An electron in a plane with charges 1 and −2 at a separation of 3: finding a lower bound with a short, complete proof

An electron moves in the xz plane around two fixed point charges on the z axis: A, of charge 1, at z = −1.5, and B, of charge −2, at z = 1.5. Its distances are a from A and b from B. E is the ground-state energy. In atomic units, without the constant Coulomb energy between A and B,
  H = −∇²/2 + V, with V = 2/b − 1/a.
A large variational calculation gives E ≈ −1.33040 (computed), and the continuum starts at 0. The task is to prove a lower bound without a basis set.

Use the elliptic coordinates λ = (a + b)/3 and μ = (a − b)/3, and let p = λ² − μ², so that λ ≥ 1, −1 ≤ μ ≤ 1 and V = 2λ/(3p) + 2μ/p. The lowest state is unique and has no nodes, so it is a function of λ and μ. With Δ = ∇²,
  |∇λ|² = 4(λ² − 1)/(9p), |∇μ|² = 4(1 − μ²)/(9p), ∇λ·∇μ = 0, Δλ = 4λ/(9p), Δμ = −4μ/(9p).

The local energy of φ = exp(−S) is
  W = Hφ/φ = V + ΔS/2 − |∇S|²/2.
For any state ψ of this form, integration by parts gives ⟨ψ|H − W|ψ⟩ = ∫|∇ψ − ψ∇φ/φ|²/2 ≥ 0, so E ≥ inf W (Barta's inequality). Here S must be finite inside the region. It may have cusps, but no kink across a line, which would add a delta function to W. To be checked by hand, the proof must be short, so allow at most 15 terms in the numerator of W minus a constant, as one fraction in λ and μ. Limits are for ε → 0⁺. Proved bounds are rounded outwards.

A beam search adds simple terms to S one at a time, within that limit, with constants sized from the variational calculation. At each step it keeps up to three forms of S, judged by their gap to the computed E and the length of the numerator, and in all it tries about 60. The steps below retrace the start of the winning form, and show in hindsight that all but the last fall short of the final bound. Each new term is compared with others that are picked afterwards, from those that do clearly worse, or from the best few of those that are too long for the search.

Start with S = αλ + βμ, for which
  W = −2α²(λ² − 1)/(9p) − 2β²(1 − μ²)/(9p) + 2(α + 3)λ/(9p) + 2(9 − β)μ/(9p).
A search over simple configurations finds a few that bound inf W from above.
  At λ = 1, μ = ε − 1 (at A), εW tends to C₁ = α/9 + β/9 − 2/3, which must not be negative.
  At λ = 1/ε + 1, μ = 1 (far away, on the axis, on the side of B), W tends to W₁ = −2α²/9.
  At λ = 1, μ = −0.5 (between A and B, 0.75 from A), W is W₂ = −2β²/9 + 8α/27 + 4β/27 − 4/9.
So inf W ≤ 3W₁/5 + 2W₂/5 + 5C₁ = −2α²/15 − 4β²/45 + 91α/135 + 83β/135 − 158/45 = −31027/19440 − (36α − 91)²/9720 − (24β − 83)²/6480. Whatever the coefficients, that is at most −1.59.

Some candidates for a term γf, with all the coefficients optimized (computed):
  f | terms in the numerator | best γ | inf W
  ln(1.3 + μ) | 11 | −0.027 | −1.67
  ln(λ) | 7 | 0.47 | −1.39
  ln(1 + λ² − μ²) | 22 | 0.26 | −1.50
  μ²/λ | 13 | −0.48 | −1.52
Another candidate within the limit, ln(2 + λ), does better at this step. But the winning form has f = ln(λ), for which Δf = 4/(9λ²p), so that S = αλ + βμ + γ ln(λ) and
  W = −2γ(λ² − 1)/(9λ²p) + 2γ/(9p) − 2β²(1 − μ²)/(9p) + 2(α + 3)λ/(9p) + 2(9 − β)μ/(9p) − 2(γ/λ + α)²(λ² − 1)/(9p).
A search over simple configurations finds a few that bound inf W from above.
  At λ = 1 + ε, μ = −1 (at A), εW tends to C₁ = α/9 + β/9 + γ/9 − 2/3, which must not be negative.
  At λ = 1.1, μ = −0.75 (0.53 from A), W is W₁ = −8α²/111 − 160αγ/1221 − 50β²/333 − 800γ²/13431 + 880α/2331 + 200β/777 + 80000γ/282051 − 920/777.
  At λ = 1/ε + 1, μ = 1 (far away, on the axis, on the side of B), W tends to W₂ = −2α²/9.
  At λ = 1.1, μ = −1 (on the axis, 0.15 from A), W is W₃ = −2α²/9 − 40αγ/99 − 200γ²/1089 + 220α/189 + 200β/189 + 20000γ/22869 − 380/63.
So inf W ≤ 2W₁/3 + W₂/15 + 4W₃/15 + 5C₁/4 = −122α²/999 − 2144αγ/10989 − 100β²/999 − 10720γ²/120879 + 58823α/83916 + 7105β/11988 + 5698255γ/10153836 − 45191/13986, which is concave. Whatever the coefficients, that is at most −1.347.

Some candidates for a term δf, with all the coefficients optimized (computed):
  f | terms in the numerator | best δ | inf W
  1/λ² | 10 | 0.074 | −1.365
  λμ | 11 | no gain (meaning under about 1% of what is left to gain)
  μ² | 9 | 0.14 | −1.359
  μ²/(2 + λ) | 27 | 0.40 | −1.362
  λμ² | 14 | 0.085 | −1.369
  μ⁴/λ² | 17 | 0.021 | −1.366
The winning form has f = μ², for which Δf = 8(1 − 2μ²)/(9p), so that S = αλ + βμ + γ ln(λ) + δμ² and
  W = −2γ(λ² − 1)/(9λ²p) + 4δ(1 − μ²)/(9p) + 2γ/(9p) + 2(α + 3)λ/(9p) + 2(9 − β)μ/(9p) − 4δμ²/(9p) − 2(γ/λ + α)²(λ² − 1)/(9p) − 2(1 − μ²)(β + 2δμ)²/(9p).
A search over simple configurations finds a few that bound inf W from above.
  At λ = 1 + ε, μ = −1 (at A), εW tends to C₁ = α/9 + β/9 + γ/9 − 2δ/9 − 2/3, which must not be negative.
  At λ = 1/ε + 1, μ = −1 (far away, on the axis, on the side of A), W tends to W₁ = −2α²/9.
  At λ = 1.1, μ = −0.75 (0.53 from A), W is W₂ = −8α²/111 − 160αγ/1221 − 50β²/333 + 50βδ/111 − 800γ²/13431 − 25δ²/74 + 880α/2331 + 200β/777 + 80000γ/282051 − 200δ/2331 − 920/777.
  At λ = 1.1, μ = −1 (on the axis, 0.15 from A), W is W₃ = −2α²/9 − 40αγ/99 − 200γ²/1089 + 220α/189 + 200β/189 + 20000γ/22869 − 400δ/189 − 380/63.
So inf W ≤ 7W₁/100 + 17W₂/25 + W₃/4 + 1006C₁/777 = −40α²/333 − 3482αγ/18315 − 34β²/333 + 34βδ/111 − 3482γ²/40293 − 17δ²/74 + 24181α/34965 + 1360β/2331 + 52214γ/94017 − 680δ/777 − 37019/11655, which is concave. Whatever the coefficients, that is at most −1.3458.

Some candidates for a term ηf, with all the coefficients optimized (computed):
  f | terms in the numerator | best η | inf W
  μ⁶ | 15 | −0.0033 | −1.3567
  μ⁵ | 14 | 0.0061 | −1.3565
  1/λ² | 12 | 0.075 | −1.3381
  ln(λ² + μ²) | 27 | 0.078 | −1.3541
  μ⁴ | 12 | −0.014 | −1.3562
  λμ | 14 | no gain
The winning form has f = 1/λ², for which Δf = 8(2/λ² − 3/λ⁴)/(9p), so that S = αλ + βμ + γ ln(λ) + δμ² + η/λ².
The winning form has one more term, μ⁴, which raises inf W to about −1.3354 (computed). But no short proof is found beyond this step, so stop here.
This step's optimum has α ≈ 2.45, β ≈ 3.35, γ ≈ 0.633, δ ≈ 0.144 and η ≈ 0.0745. To leave room to round the coefficients, aim for E ≥ −1.339. No short proof of that is found, nor of E ≥ −1.34, so settle for E ≥ −1.345.

Round the coefficients to fractions one at a time, optimizing the rest again. Repeat with larger denominators, and keep the shortest proof found. With S = 2.46λ + 3.345μ + 0.63 ln(λ) + 0.14μ² + 0.075/λ²,
  p(V + 1.345) = 2λ/3 + 269λ²/200 + 2μ − 269μ²/200
  pΔS/2 = −1/(10λ⁴) + 31/(150λ²) + 41λ/75 + 14/225 − 223μ/300 − 28μ²/225
  p|∇S|²/2 = 2(λ² − 1)(−0.15/λ³ + 0.63/λ + 2.46)²/9 + 2(1 − μ²)(669/200 + 7μ/25)²/9
The variables separate, as p(W + 1.345) = F + G with
  F = −1/(10λ⁴) + 31/(150λ²) + 91λ/75 + 269λ²/200 − 2(λ² − 1)(−0.15/λ³ + 0.63/λ + 2.46)²/9
  G = 14/225 + 377μ/300 − 529μ²/360 − 2(1 − μ²)(669/200 + 7μ/25)²/9
Numerically, F is lowest near λ = 1.00, at 2.6650, and G near μ = −1.00, at −2.6639. As p > 0, it is enough to prove F ≥ 2.6644 and G ≥ −2.6644.
Clearing the denominators of F,
  N = 15000λ⁶(F − 2.6644) = 75 − 2205λ² − 2460λ³ + 5053λ⁴ + 12792λ⁵ − 21117λ⁶ + 7868λ⁷ + 3λ⁸
Put λ = 1 + w, with w ≥ 0. Then
  N = 9 + 780w − 2790w² − 1120w³ + 27848w⁴ + 51486w⁵ + 34043w⁶ + 7892w⁷ + 3w⁸
Rounding each coefficient down gives N ≥ Q, where
  Q = 9 + 700w − 3000w² − 2000w³ + 20000w⁴ + 50000w⁵ + 30000w⁶ + 7000w⁷ + 3w⁸
    Its terms come closest to cancelling near w = 0.23, so try simple squares, including some that are small there, and choose among them by linear programming:
    = 125w(1 − 4w)²(35 + 88w + 16w²)/8 + 9 + 1225w/8 + 46000w⁵ + 30000w⁶ + 7000w⁷ + 3w⁸
Clearing the denominators of G,
  M = 180000(2.6644 + G) = 43231 + 151272μ + 179925μ² + 74928μ³ + 3136μ⁴
Put μ = 1 − 2v, with 0 ≤ v ≤ 1. Then
  M = 452492 − 1496900v + 1694100v² − 699776v³ + 50176v⁴ = 4560(1 − v²)(5 − 6v)² + 891(4 − 5v²)²/10 + 8(1 − v)³(3121 + 12500v²) + 4(1 − v)⁴(390123 + 124997v)/5 + v⁴/2 + 12v⁵/5
In the final forms, every term is a product of squares and of factors that are nonnegative in the allowed ranges, so W ≥ −1.345 everywhere, and E ≥ −1.345.